Rabi model with a Kerr term: which of two sectors lies lower

A doublet (σz = ±1, σ₊ = σ₋† = |↑⟩⟨↓|) couples to an untruncated oscillator a. In units of a's quantum,
H = a†a + σz + 0.1a†²a² + 1.5(a + a†)(σ₊ + σ₋).
E₁ is the lowest energy among the states that H connects to |0,↓⟩ (no quanta), and E₂ the same for |0,↑⟩. Enclose E₂ − E₁.

Bounds are rounded outwards (lower ones down, upper ones up), and pivots are rounded down. Gaps come from the printed numbers.

First sector. aσ₊ annihilates |0,↓⟩, and a†σ₊ and a†σ₋ alternately generate |0,↓⟩, |1,↑⟩, |2,↓⟩, |3,↑⟩, |4,↓⟩, …. In this chain d(n) = ⟨n|H|n⟩ and β(n) = ⟨n−1|H|n⟩², counting sites from 0.
|2j,↓⟩: d(2j) = 2j − 1 + 0.1(2j)(2j−1) = 0.4j² + 1.8j − 1, β(2j) = 2.25(2j).
|2j+1,↑⟩: d(2j+1) = (2j+1) + 1 + 0.1(2j+1)(2j) = 0.4j² + 2.2j + 2, β(2j+1) = 2.25(2j+1).
Thus d = −1, 2, 1.2, 4.6, 4.2, 8, 8, 12.2, … and β = 0, 2.25, 4.5, 6.75, 9, 11.25, 13.5, 15.75, ….

Second sector. aσ₋ annihilates |0,↑⟩, and a†σ₋ and a†σ₊ alternately generate |0,↑⟩, |1,↓⟩, |2,↑⟩, |3,↓⟩, |4,↑⟩, ….
|2j,↑⟩: d(2j) = 2j + 1 + 0.1(2j)(2j−1) = 0.4j² + 1.8j + 1, β(2j) = 2.25(2j).
|2j+1,↓⟩: d(2j+1) = (2j+1) − 1 + 0.1(2j+1)(2j) = 0.4j² + 2.2j, β(2j+1) = 2.25(2j+1).
Thus d = 1, 0, 3.2, 2.6, 6.2, 6, 10, 10.2, … and β = 0, 2.25, 4.5, 6.75, 9, 11.25, 13.5, 15.75, ….

In the first sector, ψ = (50, −39, 41, −21, 13, −5, 2) has Σψ² = 6341 and Σdψ² = −2500 + 3042 + 2017.2 + 2028.6 + 709.8 + 200 + 32 = 5529.6, and the links subtract 2(1950√2.25 + 1599√4.5 + 861√6.75 + 273√9 + 65√11.25 + 10√13.5) ≥ 19255.3, so ⟨H⟩ ≤ (5529.6 − 19255.3)/6341 ≤ −2.164. For any weight q > 0, a link can lower the energy by at most qψ(n)² + (β/q)ψ(n−1)², by a completed square. So H ≥ diag R, with R(n) = d(n) − q(n) − β(n+1)/q(n+1) and q(0) = 0. In the second sector, q(2j) = 1.25(2j) and q(2j+1) = 1.25(2j+1) give
R(2j) = 0.4j² + 1.8j + 1 − 1.25(2j) − 1.8 = 0.4j² − 0.7j − 0.8,
R(2j+1) = 0.4j² + 2.2j − 1.25(2j+1) − 1.8 = 0.4j² − 0.3j − 3.05.
Beyond site 6, R(n) ≥ R(7) = −0.35 ≥ x = −2.1, so there the pivots of H − x, eliminated inwards by p(n) = d(n) − x − β(n+1)/p(n+1), are at least q(n). From q(7) = 8.75, rounding down:
p(6): 12.1 − 15.75/8.75 → 10.3
p(5): 8.1 − 13.5/10.3 → 6.789
p(4): 8.3 − 11.25/6.789 → 6.642
p(3): 4.7 − 9/6.642 → 3.344
p(2): 5.3 − 6.75/3.344 → 3.281
p(1): 2.1 − 4.5/3.281 → 0.728
p(0): 3.1 − 2.25/0.728 → 0.009
All are positive, so E₂ ≥ −2.1 > −2.164 ≥ E₁.

Conversely, for E₂, ψ = (24, −50, 32, −25, 11, −5, 2) has Σψ² = 4875 and Σdψ² = 576 + 3276.8 + 1625 + 750.2 + 150 + 40 = 6418, and the links subtract 2(1200√2.25 + 1600√4.5 + 800√6.75 + 275√9 + 55√11.25 + 10√13.5) ≥ 16637.5, so ⟨H⟩ ≤ (6418 − 16637.5)/4875 ≤ −2.096. For E₁, q(2j) = 1.2(2j) and q(2j+1) = 1.5(2j+1) give
R(2j) = 0.4j² + 1.8j − 1 − 1.2(2j) − 1.5 = 0.4j² − 0.6j − 2.5,
R(2j+1) = 0.4j² + 2.2j + 2 − 1.5(2j+1) − 1.875 = 0.4j² − 0.8j − 1.375.
Beyond site 6, R(n) ≥ R(7) = −0.175 ≥ x = −2.167, and from q(7) = 10.5:
p(6): 10.167 − 15.75/10.5 → 8.667
p(5): 10.167 − 13.5/8.667 → 8.609
p(4): 6.367 − 11.25/8.609 → 5.06
p(3): 6.767 − 9/5.06 → 4.988
p(2): 3.367 − 6.75/4.988 → 2.013
p(1): 4.167 − 4.5/2.013 → 1.931
p(0): 1.167 − 2.25/1.931 → 0.001
Hence 0.064 ≤ E₂ − E₁ ≤ −2.096 + 2.167 = 0.071.

With more digits, and the two gaps' sum relative to the splitting of about 0.0676:
last site kept | E₁ | E₂ | both gaps/splitting | decided | time
1 | [−2.70, −1.62] | [−2.95, −1.08] | 44 | no | 7 ms
2 | [−2.22, −1.91] | [−2.95, −1.73] | 23 | no | 6 ms
4 | [−2.172, −2.141] | [−2.103, −2.065] | 1.0 | yes | 6 ms
7 | [−2.16578, −2.16566] | [−2.09817, −2.09800] | 0.0043 | yes | 7 ms
9 | [−2.16573742, −2.16573677] | [−2.09810147, −2.09810050] | 2.4e-5 | yes | 7 ms
So 0.0676353 ≤ E₂ − E₁ ≤ 0.0676370 from the last row, against 1 without the coupling. The last row's upper states have ⟨a†a⟩ ≈ 1.11 and ⟨σz⟩ ≈ −0.372, against ⟨a†a⟩ ≈ 1.46 and ⟨σz⟩ ≈ −0.284 (uncertified).

With the couplings scaled by λ:
λ | E₂ − E₁
0.25 | [0.844, 0.845]
0.5 | [0.533, 0.534]
0.75 | [0.238, 0.239]
1 | [0.0676, 0.0677]
1.25 | [0.0130, 0.0131]
1.5 | [0.00170, 0.00171]
2 | [−0.0000424, −0.0000423]
Both levels are continuous in λ, so they cross between λ = 1.5 and 2.